Positive kernels for the spin-½ chain with Ising couplings (3/4)^(r − 1), a transverse field and short-range Ising bonds

Each site n ∈ ℤ has a spin Sₙ of length ½ (ħ = 1), and

H = Σₙ Σᵣ J(r) SˣₙSˣₙ₊ᵣ + Σₙ [−0.25 Sᶻₙ − 1.5 SˣₙSˣₙ₊₁],

with J(r) = (3/4)^(r − 1) for every r ≥ 1. Bound the ground-state energy per site, e, with no cut-off on the range.

Bounds are rounded outwards (lower ones down, upper ones up), and each term of a lower bound, such as the self-energy, is rounded down. Gaps and percentages come from the printed numbers.

For a block of ℓ adjacent spins with total spin T, let Q(ℓ) = (Tˣ)² ≥ 0. Summed over positions, it holds each pair at distance r < ℓ with weight 2(ℓ − r), and each (Sˣₙ)² with weight ℓ. Since J = 1, 3/4, 9/16, 27/64, 81/256, 243/1024, … is convex, the numbers a(ℓ) = [J(ℓ − 1) − 2J(ℓ) + J(ℓ + 1)]/2 are positive: a(4) = 9/512, a(5) = 27/2048, a(6) = 81/8192, a(7) ≈ 0.00742, …. Per site, the sum of a(ℓ)Q(ℓ) over ℓ ≥ 4 is ½G(0) (Sˣₙ)² + Σᵣ G(r) SˣₙSˣₙ₊ᵣ, where G equals J for r ≥ 3 and continues inwards along a straight line, G(2) = 45/64, G(1) = 27/32 and G(0) = 63/64. G is called a positive kernel because this operator is nonnegative. Odd blocks have half-integer spin and Q ≥ 1/4, so it is even at least (1/4)[a(5) + a(7) + …] ≥ 0.0075.

Taking that operator out of H leaves J − G = 5/32 at r = 1 and 3/64 at r = 2, the short-range terms, and the self-energy −(63/128) (Sˣₙ)² = −63/512. Apart from that constant, this is the sum of the translates of

K = −(43/64) (Sˣ₁Sˣ₂ + Sˣ₂Sˣ₃) + (3/64) Sˣ₁Sˣ₃ − (1/12) (Sᶻ₁ + Sᶻ₂ + Sᶻ₃),

and so at least K's lowest level per site. The sectors of K begin at −0.3406 for even parity of the number of steps down from all spins up and −0.335 for odd. So e ≥ −0.3406 − 0.1231 + 0.0075 = −0.4562.

A matrix-product state of bond dimension 24, with blocks of over 49 spins bounded piecewise by Cauchy–Schwarz, gives e ≤ −0.257. It has ⟨Q(4)⟩ = 1.40, ⟨Q(5)⟩ = 1.25, ⟨Q(6)⟩ = 0.91, ⟨Q(7)⟩ = 0.62 and ⟨Q(12)⟩ = 1.68. Its Σ a(ℓ)[⟨Q(ℓ)⟩ − min Q(ℓ)] over 4 ≤ ℓ ≤ 49 is 0.072, which is 36% of the gap from −0.257 down to −0.4562.

Using only blocks with ℓ ≥ 6 gives G(0), …, G(4) ≈ 0.7119, 0.6328, 0.5537, 0.4746, 0.3955, so J − G ≈ 0.3672, 0.1963, 0.0879, 0.0264. Sharing each remaining term unevenly among its copies on five spins gives

K = −0.06 Sˣ₁Sˣ₂ − 0.5064 Sˣ₂Sˣ₃ − 0.5064 Sˣ₃Sˣ₄ − 0.06 Sˣ₄Sˣ₅ − 0.04 Sˣ₁Sˣ₃ + 0.2763 Sˣ₂Sˣ₄ − 0.04 Sˣ₃Sˣ₅ + 0.04395 Sˣ₁Sˣ₄ + 0.04395 Sˣ₂Sˣ₅ + 0.0264 Sˣ₁Sˣ₅ − 0.01 Sᶻ₁ − 0.03 Sᶻ₂ − 0.17 Sᶻ₃ − 0.03 Sᶻ₄ − 0.01 Sᶻ₅.

The sectors of K begin at −0.2327 for even parity and −0.228 for odd. So e ≥ −0.2327 − 0.0890 (self-energy) + 0.0042 (odd blocks) − 0.0001 (rounding of the couplings) = −0.3176.

Below, couplings that fit in a cluster are bounded by minimizing over density matrices with equal left and right marginals. The longer ones are each set to their least value, −0.25 J(r), or absorbed in a kernel that equals J at those distances. It is the straight line, or an optimized one that may hold any squares of weighted sums of 25 adjacent spins and reweight the odd blocks. A gap is the distance to −0.257 as a fraction of |e| ≈ 0.257.

spins | ΣJ beyond the cluster | bond by bond | gap | straight line | gap | optimized | gap | its time
3 | 2.3 | −0.792 | 208% | −0.455 | 77% | −0.311 | 21% | 0.1 s
4 | 1.7 | −0.710 | 176% | −0.386 | 50% | −0.302 | 18% | 0.07 s
5 | 1.3 | −0.632 | 146% | −0.3171 | 23% | −0.288 | 12% | 0.1 s
6 | 0.95 | −0.554 | 116% | −0.295 | 15% | −0.282 | 9.7% | 0.2 s
7 | 0.71 | −0.489 | 90% | −0.289 | 12% | −0.279 | 8.6% | 2 s

Altogether −0.279 ≤ e ≤ −0.257. The lower bound comes from the table's optimized entry for seven spins, by a separate certificate that is not printed. On seven spins the optimized kernel leaves a gap of 0.022, 11 times smaller than the 0.232 from bounding far bonds one by one. The kernels there, and the uncertified means of SˣₙSˣₙ₊ᵣ, are:

r | J | straight-line G | optimized G | mean with the optimized G | in the trial state
0 | – | 0.49 | 0.41 | – | –
1 | 1.0 | 0.44 | 0.36 | 0.111 | 0.115
2 | 0.75 | 0.40 | 0.34 | −0.012 | −0.009
3 | 0.56 | 0.36 | 0.33 | −0.124 | −0.127
4 | 0.42 | 0.31 | 0.30 | −0.165 | −0.176
5 | 0.32 | 0.27 | 0.25 | −0.088 | −0.096
6 | 0.24 | 0.22 | 0.19 | 0.032 | 0.023